A one-dimensional mixture of three Bose gases with contact repulsion

Spinless particles fill an infinite line, with ħ = 1, total density 1 and pair potentials λc δ(x − x′). We bound the ground-state energy per particle, E, at λ = 0.05, 0.1, 1 and 2.

Species | Density | Mass | c with A | c with B | c with C
A (boson) | 0.3 | 1 | 2 | 1 | 1
B (boson) | 0.6 | 5 | 1 | 2 | 1
C (boson) | 0.1 | 1 | 1 | 1 | 4

Bounds on E and e(γ) are rounded outwards (lower ones down, upper ones up). Gaps come from the printed numbers.

A Lieb–Liniger gas of density n, inverse mass μ and coupling g has the energy density μn³e(γ)/2, with γ = g/(μn). Here e rises from γ at weak coupling to π²/3, and is enclosed from its integral equation, at the unrounded γ. The lowest state of any symmetry is bosonic, so this is a lower bound for any set of species that share μ and g. Split H into such pieces, where the μ's of those that hold a species add to at most its 1/mass, and the g's of those that hold a pair to at most its λc. The pieces' energies add to a lower bound.

λ | Piece | n | μ | g | γ | e(γ) ≥ | Energy
0.05 | ABC | 1 | 0.13 | 0.05 | 0.385 | 0.29289 | 0.019038
0.05 | A | 0.3 | 0.87 | 0.05 | 0.192 | 0.15835 | 0.001860
0.05 | B | 0.6 | 0.07 | 0.05 | 1.19 | 0.72902 | 0.005511
0.05 | C | 0.1 | 0.87 | 0.15 | 1.72 | 0.95030 | 0.000413
So E ≥ 0.02682.
0.1 | ABC | 1 | 0.13 | 0.1 | 0.769 | 0.5206 | 0.03384
0.1 | A | 0.3 | 0.87 | 0.1 | 0.383 | 0.2919 | 0.00343
0.1 | B | 0.6 | 0.07 | 0.1 | 2.38 | 1.175 | 0.00888
0.1 | C | 0.1 | 0.87 | 0.3 | 3.45 | 1.463 | 0.00064
So E ≥ 0.0467.
1 | ABC | 1 | 0.2 | 1 | 5.00 | 1.768 | 0.1768
1 | A | 0.3 | 0.8 | 1 | 4.17 | 1.618 | 0.0175
1 | C | 0.1 | 0.8 | 3 | 37.5 | 2.966 | 0.0012
So E ≥ 0.195. Unused coupling: BB 1.
2 | ABC | 1 | 0.2 | 2 | 10.0 | 2.310 | 0.2310
2 | A | 0.3 | 0.8 | 2 | 8.33 | 2.177 | 0.0235
2 | C | 0.1 | 0.8 | 6 | 75.0 | 3.121 | 0.0012
So E ≥ 0.255. Unused coupling: BB 2.

From above, a group of species shares one Lieb–Liniger wavefunction, with μ averaged over its particles and g over its pairs. Groups that overlap are independent, and add the mean field λc n n′ for each two of their species. Separate domains divide the line; n is then the density inside one, and its energy is weighted by its share.

λ | Group | Domain (share) | n | μ | g | γ | e(γ) ≤ | Energy
0.05 | A | 1 (1) | 0.3 | 1 | 0.1 | 0.333 | 0.2589 | 0.003495
0.05 | B | 1 (1) | 0.6 | 0.2 | 0.1 | 0.833 | 0.5548 | 0.011984
0.05 | C | 1 (1) | 0.1 | 1 | 0.2 | 2.00 | 1.051 | 0.000526
Mean field adds 0.013500, so E ≤ 0.02951.
0.1 | A | 1 (1) | 0.3 | 1 | 0.2 | 0.667 | 0.4641 | 0.00627
0.1 | B | 1 (1) | 0.6 | 0.2 | 0.2 | 1.67 | 0.9284 | 0.02005
0.1 | C | 1 (1) | 0.1 | 1 | 0.4 | 4.00 | 1.585 | 0.00079
Mean field adds 0.02700, so E ≤ 0.0542.
1 | A | 1 (0.44) | 15/22 | 1 | 2 | 2.93 | 1.335 | 0.0931
1 | C | 1 (0.44) | 5/22 | 1 | 4 | 17.6 | 2.661 | 0.0069
1 | B | 2 (0.56) | 15/14 | 0.2 | 2 | 9.33 | 2.262 | 0.1558
Mean field adds 0.0682, so E ≤ 0.324.
2 | AC | 1 (0.48) | 5/6 | 1 | 3.5 | 4.20 | 1.625 | 0.2257
2 | B | 2 (0.52) | 15/13 | 0.2 | 4 | 17.3 | 2.653 | 0.2119
So E ≤ 0.438.

Method | λ = 0.05 | λ = 0.1 | λ = 1 | λ = 2
E ≥, pieces of one species (0.03 s per λ) | 0.01600 | 0.0271 | 0.085 | 0.098
E ≥, pieces of up to two species (0.06 s) | 0.02655 | 0.0461 | 0.175 | 0.224
E ≥, pieces of up to three species (0.07 s) | 0.02682 | 0.0467 | 0.195 | 0.255
E ≤, all independent | 0.02951 | 0.0542 | 0.356 | 0.639
E ≤, one group | 0.03142 | 0.0587 | 0.341 | 0.488
E ≤, all apart | 0.04255 | 0.0768 | 0.357 | 0.469
E ≤, best grouping | 0.02951 | 0.0542 | 0.324 | 0.438
best gap/upper bound | 9.1% | 14% | 40% | 42%